Rydberg blockade on a 7×3 array, at detuning Δ = 2

21 atoms sit on a square grid of spacing 1:
  1  2  3
  4  5  6
  7  8  9
 10 11 12
 13 14 15
 16 17 18
 19 20 21
A radius of 1.2 blockades 32 pairs. No such pair may be doubly excited. In units of half the Rabi frequency, H = −Σ σˣᵢ − Δk on the allowed configurations, where k counts excited atoms and Δ = 2. Bound the lowest energy E₀.

Bounds, including those on Hψ/ψ, ⟨k⟩ and the cliques' levels, are rounded outwards (lower ones down, upper ones up) unless marked ≈. Widths come from the printed bounds.

Keeping the blockade only inside the cliques {1,4}, {2,3}, {5,6}, {7,8}, {9,12}, {10,13}, {11,14}, {15}, {16,19}, {17,20}, {18,21} enlarges the space, which can only lower the energy. Each clique is then a superatom whose drive grows as √size, with lowest level −(2 + √(4 + 4×2))/2 > −2.733 and −(2 + √(4 + 4×1))/2 > −2.415, so E₀ ≥ −10×2.733 − 2.415 = −29.745.

Off-diagonal elements are ≤ 0, so E₀ ≥ min Hψ/ψ for any ψ > 0 (Barta). The N(k) configurations with k excitations leave at most F(k) atoms free to be excited. Take ψ = 1.4ᵏ. Then Hψ/ψ (last column) is lowest for an excited set that leaves the most free:
k | N | such a set | its free atoms | F | −k/1.4 − 2k − 1.4F ≥
0 | 1 | {} | {1…21} | 21 | −29.4
1 | 21 | {1} | {3,5…21} | 18 | −27.92
2 | 178 | {1,3} | {5,7…21} | 16 | −27.83
3 | 792 | {1,3,5} | {7,9…21} | 14 | −27.75
4 | 2023 | {1,3,5,7} | {9,11…21} | 12 | −27.66
5 | 3063 | {1,3,5,7,9} | {11,13…21} | 10 | −27.58
6 | 2763 | {1,3,5,7,9,11} | {13,15…21} | 8 | −27.49
7 | 1478 | {1,3,5,7,9,11,13} | {15,17…21} | 6 | −27.4
8 | 472 | {1,3,5,7,9,11,13,15} | {17,19,20,21} | 4 | −27.32
9 | 93 | {1,3,5,7,9,11,13,15,17} | {19,21} | 2 | −27.23
10 | 12 | {1,3,5,7,9,11,13,15,17,19} | {21} | 1 | −28.55
11 | 1 | {1,3,5,7,9,11,13,15,17,19,21} | {} | 0 | −29.86
So this ψ gives E₀ ≥ −29.86. From above, ψ = 3.6ᵏ weights the rows by N×12.96ᵏ, mostly k = 7 (1.9%), k = 8 (7.9%), k = 9 (20.1%), k = 10 (33.6%) and k = 11 (36.3%). The unrounded weights give ⟨k⟩ ≥ 9.9353, so E₀ ≤ −(2 + 2/3.6)⟨k⟩ ≤ −25.39.

Now let ψ be any function of k. Barta gives E₀ ≥ −27.58 if every ratio r(k) = ψ(k+1)/ψ(k) has F(k)r(k) ≤ 27.58 − 2k − k/r(k−1). Rounding each down:
  r(0) = 27.58/21 → 1.313
  r(1) = (27.58 − 2 − 1/1.313)/18 → 1.378
  r(2) = (27.58 − 4 − 2/1.378)/16 → 1.383
  r(3) = (27.58 − 6 − 3/1.383)/14 → 1.386
  r(4) = (27.58 − 8 − 4/1.386)/12 → 1.391
  r(5) = (27.58 − 10 − 5/1.391)/10 → 1.398
  r(6) = (27.58 − 12 − 6/1.398)/8 → 1.411
  r(7) = (27.58 − 14 − 7/1.411)/6 → 1.436
  r(8) = (27.58 − 16 − 8/1.436)/4 → 1.502
  r(9) = (27.58 − 18 − 9/1.502)/2 → 1.793
  r(10) = (27.58 − 20 − 10/1.793)/1 → 2.002
and finally 27.58 − 22 − 11/2.002 ≈ 0.085 ≥ 0. This is a tridiagonal eigenproblem with squared off-diagonals (k+1)F(k) = 21, 36, 48, 56, 60, 60, 56, 48, 36, 20, 11. Rayleigh's upper bound replaces F(k) by its mean (k+1)N(k+1)/N(k), giving 21, 2²×178/21 ≈ 33.9, 3²×792/178 ≈ 40.0, 4²×2023/792 ≈ 40.9, 5²×3063/2023 ≈ 37.9, 6²×2763/3063 ≈ 32.5, 7²×1478/2763 ≈ 26.2, 8²×472/1478 ≈ 20.4, 9²×93/472 ≈ 16.0, 10²×12/93 ≈ 12.9, 11²×1/12 ≈ 10.1.

Or each excited atom brings its own factor:
atoms | neighbours | factor | true occupation ≈
1, 3, 19, 21 | 1: {2,4} | 1.6 | 0.85
2, 20 | 2: {1,3,5} | 1.13 | 0.0001
4, 6, 16, 18 | 4: {1,5,7} | 1.13 | 0.0001
7, 9, 13, 15 | 7: {4,8,10} | 1.6 | 0.85
10, 12 | 10: {7,11,13} | 1.13 | 0.0001
5, 17 | 5: {2,4,6,8} | 1.6 | 0.85
8, 14 | 8: {5,7,9,11} | 1.13 | <0.0001
11 | 11: {8,10,12,14} | 1.6 | 0.85
Of the 10,897 configurations, none is worse than the first of these three:
  none excited, all free: −11×1.6 − 10×1.13 ≥ −28.900
  {1,3,5,7,9,11,13,15,17,19,21} excited, none free: −22 − 11/1.6 ≥ −28.875
  {2,4,6,8,10,12,14,16,18,20} excited, none free: −20 − 10/1.13 ≥ −28.850
So E₀ ≥ −28.900, against −29.86 with one factor.

Barta's and Rayleigh's bounds, each optimized separately, with parameters counted after symmetry and widths relative to the 4.5615 that driving provably gains below −22:
  ψ(k), from the two tridiagonal eigenvalues (11 parameters): [−27.5735, −25.4259], 47%
  a factor per excited atom (8 parameters): [−28.8735, −26.5613], 51%
  × a function of k (18 parameters, 0.1 s): [−27.1789, −26.5613], 14%
  × a factor per free atom (26 parameters, 0.7 s): [−26.5789, −26.5615], 0.38%
  × pair factors at distance 2 in the blockade graph (41 parameters, 2 s): [−26.5640, −26.5615], 0.055%
  eigenvector (all 10,897 configurations): [−26.5616, −26.5615]

With 41 parameters, the ψ found by minimizing ⟨H⟩ has min Hψ/ψ ≈ −35.61, while Barta's best ψ has ⟨H⟩ ≈ −26.56083.

Eigenvectors also give E₀ ≥ −24.2505 at Δ = 1.75 and −28.9353 at 2.25. By concavity in Δ, the ground state's ⟨k⟩ lies between 4(26.5615 − 24.2505) = 9.244 and 4(28.9353 − 26.5615) = 9.4952.